Intensity-dependent Rabi model with a Stark term: which of two sectors lies lower

A doublet (σz = ±1, σ₊ = σ₋† = |↑⟩⟨↓|) couples to an untruncated oscillator a. In units of a's quantum,
H = a†a + σz + 0.5σz a†a + 0.25(a√(a†a) + √(a†a)a†)(σ₊ + σ₋).
E₁ is the lowest energy among the states that H connects to |0,↓⟩ (no quanta), and E₂ the same for |0,↑⟩. Enclose E₂ − E₁.

Bounds are rounded outwards (lower ones down, upper ones up), and pivots are rounded down. Gaps come from the printed numbers.

First sector. a√(a†a)σ₊ annihilates |0,↓⟩, and √(a†a)a†σ₊ and √(a†a)a†σ₋ alternately generate |0,↓⟩, |1,↑⟩, |2,↓⟩, |3,↑⟩, |4,↓⟩, …. In this chain d(n) = ⟨n|H|n⟩ and β(n) = ⟨n−1|H|n⟩², counting sites from 0.
|2j,↓⟩: d(2j) = 2j − 1 − 0.5(2j) = j − 1, β(2j) = 0.0625(2j)².
|2j+1,↑⟩: d(2j+1) = (2j+1) + 1 + 0.5(2j+1) = 3j + 2.5, β(2j+1) = 0.0625(2j+1)².
Thus d = −1, 2.5, 0, 5.5, 1, 8.5, 2, 11.5, … and β = 0, 0.0625, 0.25, 0.5625, 1, 1.5625, 2.25, 3.0625, ….

Second sector. a√(a†a)σ₋ annihilates |0,↑⟩, and √(a†a)a†σ₋ and √(a†a)a†σ₊ alternately generate |0,↑⟩, |1,↓⟩, |2,↑⟩, |3,↓⟩, |4,↑⟩, ….
|2j,↑⟩: d(2j) = 2j + 1 + 0.5(2j) = 3j + 1, β(2j) = 0.0625(2j)².
|2j+1,↓⟩: d(2j+1) = (2j+1) − 1 − 0.5(2j+1) = j − 0.5, β(2j+1) = 0.0625(2j+1)².
Thus d = 1, −0.5, 4, 0.5, 7, 1.5, 10, 2.5, … and β = 0, 0.0625, 0.25, 0.5625, 1, 1.5625, 2.25, 3.0625, ….

In the first sector, ψ = (50, −4, 2) has Σψ² = 2520 and Σdψ² = −2500 + 40 = −2460, and the links subtract 2(200√0.0625 + 8√0.25) ≥ 108, so ⟨H⟩ ≤ (−2460 − 108)/2520 ≤ −1.019. For any weight q > 0, a link can lower the energy by at most qψ(n)² + (β/q)ψ(n−1)², by a completed square. So H ≥ diag R, with R(n) = d(n) − q(n) − β(n+1)/q(n+1) and q(0) = 0. In the second sector, q(2j) = 2j and q(2j+1) = 0.25(2j+1) give
R(2j) = 3j + 1 − 2j − 0.25(2j+1) = 0.5j + 0.75,
R(2j+1) = j − 0.5 − 0.25(2j+1) − 0.0625(2j+2) = 0.375j − 0.875.
Beyond site 3, R(n) ≥ R(5) = −0.125 ≥ x = −0.604, so there the pivots of H − x, eliminated inwards by p(n) = d(n) − x − β(n+1)/p(n+1), are at least q(n). From q(4) = 4, rounding down:
p(3): 1.104 − 1/4 → 0.854
p(2): 4.604 − 0.5625/0.854 → 3.945
p(1): 0.104 − 0.25/3.945 → 0.04
p(0): 1.604 − 0.0625/0.04 → 0.041
All are positive, so E₂ ≥ −0.604 > −1.019 ≥ E₁.

Conversely, for E₂, ψ = (8, −50, 6, −4) has Σψ² = 2616 and Σdψ² = 64 − 1250 + 144 + 8 = −1034, and the links subtract 2(400√0.0625 + 300√0.25 + 24√0.5625) ≥ 536, so ⟨H⟩ ≤ (−1034 − 536)/2616 ≤ −0.6. For E₁, q(2j) = 0.25(2j) and q(2j+1) = 2j+1 give
R(2j) = j − 1 − 0.25(2j) − 0.0625(2j+1) = 0.375j − 1.0625,
R(2j+1) = 3j + 2.5 − (2j+1) − 0.25(2j+2) = 0.5j + 1.
Beyond site 3, R(n) ≥ R(4) = −0.3125 ≥ x = −1.021, and from q(4) = 1:
p(3): 6.521 − 1/1 → 5.521
p(2): 1.021 − 0.5625/5.521 → 0.919
p(1): 3.521 − 0.25/0.919 → 3.248
p(0): 0.021 − 0.0625/3.248 → 0.001
Hence 0.415 ≤ E₂ − E₁ ≤ −0.6 + 1.021 = 0.421.

With more digits, and the two gaps' sum relative to the splitting of about 0.418:
last site kept | E₁ | E₂ | both gaps/splitting | decided | time
1 | [−1.0207, −1.0177] | [−0.67, −0.54] | 0.32 | yes | 8 ms
2 | [−1.01942, −1.01909] | [−0.604, −0.593] | 0.027 | yes | 9 ms
3 | [−1.019251, −1.019223] | [−0.6025, −0.6001] | 0.0058 | yes | 10 ms
4 | [−1.0192379, −1.0192354] | [−0.60145, −0.60120] | 6.0e-4 | yes | 8 ms
5 | [−1.01923683, −1.01923658] | [−0.601366, −0.601333] | 8.0e-5 | yes | 9 ms
So 0.417870 ≤ E₂ − E₁ ≤ 0.417904 from the last row, against 0.5 without the coupling. The last row's upper states have ⟨a†a⟩ ≈ 0.00942 and ⟨σz⟩ ≈ −0.988, against ⟨a†a⟩ ≈ 1.01 and ⟨σz⟩ ≈ −0.924 (uncertified).

With the couplings scaled by λ:
λ | E₂ − E₁
0.25 | [0.495, 0.496]
0.5 | [0.480, 0.481]
0.75 | [0.454, 0.455]
1 | [0.417, 0.418]
1.25 | [0.367, 0.368]
1.5 | [0.296, 0.297]